Building the Kantorovich potential of five electrons on 10 sites of a Lieb lattice

A finite lattice model has five electrons, at most one per site. The sites are A (1,0), B (3,0), C (0,1), D (1,1), E (2,1), F (3,1), G (4,1), H (1,2), J (3,2), K (1,3):

    A   B
  C D E F G
    H   J
    K

The Coulomb pair energy 100/r is rounded to w = 100, 71, 50, 45, 35, 33, 32, 28, 25 at squared distances r² = 1, 2, 4, 5, 8, 9, 10, 13, 16. The mean occupations are ρ = A 0.4, B 0.4, C 0.4, D 0.6, E 0.8, F 0.6, G 0.2, H 0.6, J 0.6, K 0.4. A plan is a mixture of configurations (lists of occupied sites) with these means, and V is the least mean repulsion of any plan. No quantum state with these occupations has less.

The pair energies are
   B  C   D   E   F   G   H   J   K
A 50 71 100  71  45  32  50  35  33
B    32  45  71 100  71  35  50  28
C       100  50  33  25  71  32  45
D           100  50  33 100  45  50
E               100  50  71  71  45
F                   100  45 100  35
G                        32  71  28
H                            50 100
J                                45

Given any potential u on the sites, call a configuration's repulsion minus its sum of u its net energy. If c is the lowest of the 252 net energies, averaging gives V ≥ c + Σ u_i ρ_i. Start from the Hartree potential Σ_{j≠i} w_ij ρ_j, rounded: u = A 263, B 253, C 246, D 322, E 310, F 302, G 244, H 283, J 253, K 222. The lowest is ADFGK, with c = 506 − 263 − 322 − 302 − 244 − 222 = −847, so V ≥ −847 + 1386.4 = 539.4.

If every lowest configuration has at most k electrons in a set S, but ρ(S) > k, raising u on S by δ gains δ(ρ(S) − k), until a fuller configuration ties. Each step scans many sets for an S with a large gain. It lists the configurations that are lowest, then one that ties with them soonest and its present net energy.
1. S = DEFHJ has ρ = 3.2 but gets 2 from ADFGK. ADFGH has 3 there, at 587 − 263 − 322 − 302 − 244 − 283 = −827, so δ = 20. Now u = (263, 253, 246, 342, 330, 322, 244, 303, 273, 222), c = −887, V ≥ 563.4.
2. S = BEF has ρ = 1.8 but gets 1 from ADFGH, ADFGK. BDFHJ has 2 there, at 620 − 253 − 342 − 322 − 303 − 273 = −873, so δ = 14. Now u = (263, 267, 246, 342, 344, 336, 244, 303, 273, 222), c = −901, V ≥ 574.6.
3. S = ACDE has ρ = 2.2 but gets at most 2 from ADFGH, ADFGK, BDFHJ. ACEFH has 3 there, at 607 − 263 − 246 − 344 − 336 − 303 = −885, so δ = 16. Now u = (279, 267, 262, 358, 360, 336, 244, 303, 273, 222), c = −933, V ≥ 577.8.
4. S = DEFJ has ρ = 2.6 but gets 2 from ACEFH, ADFGH, ADFGK. ADFJK has 3 there, at 538 − 279 − 358 − 336 − 273 − 222 = −930, so δ = 3. Now u = (279, 267, 262, 361, 363, 339, 244, 303, 276, 222), c = −939, V ≥ 579.6.
5. S = HJ has ρ = 1.2 but gets at most 1 from ACEFH, ADFGH, ADFGK, ADFJK, BDEJK, CDEFK. ADFHJ has 2 there, at 620 − 279 − 361 − 339 − 303 − 276 = −938, so δ = 1. Now u = (279, 267, 262, 361, 363, 339, 244, 304, 277, 222), c = −940, V ≥ 579.8.
6. S = EFGJ has ρ = 2.2 but gets 2 from ACEFH, ADFGH, ADFHJ, ADFJK, BCEHJ, BDEJK. DEFGK has 3 there, at 591 − 361 − 363 − 339 − 244 − 222 = −938, so δ = 2. Now u = (279, 267, 262, 361, 365, 341, 246, 304, 279, 222), c = −944, V ≥ 580.2.

The lowest configurations can now be mixed into ρ, and such a plan attains the bound:
probability | configuration | repulsion | sum of u
0.2 | ACEFH | 71 + 71 + 45 + 50 + 50 + 33 + 71 + 100 + 71 + 45 = 607 | 1551
0.2 | ADFHJ | 100 + 45 + 50 + 35 + 50 + 100 + 45 + 45 + 100 + 50 = 620 | 1564
0.2 | BCEHJ | 32 + 71 + 35 + 50 + 50 + 71 + 32 + 71 + 71 + 50 = 533 | 1477
0.2 | BDEJK | 45 + 71 + 50 + 28 + 100 + 45 + 50 + 71 + 45 + 45 = 550 | 1494
0.2 | DEFGK | 100 + 50 + 33 + 50 + 100 + 50 + 45 + 100 + 35 + 28 = 591 | 1535
Hence V = 0.2·607 + 0.2·620 + 0.2·533 + 0.2·550 + 0.2·591 = 580.2, which is 112.68 below the mean field, Σ_{i<j} w_ij ρ_i ρ_j = 692.88. Relative to that 112.68, the gap was 36% initially, 15% after step 1, 2.1% after step 3 and 0.35% after step 5.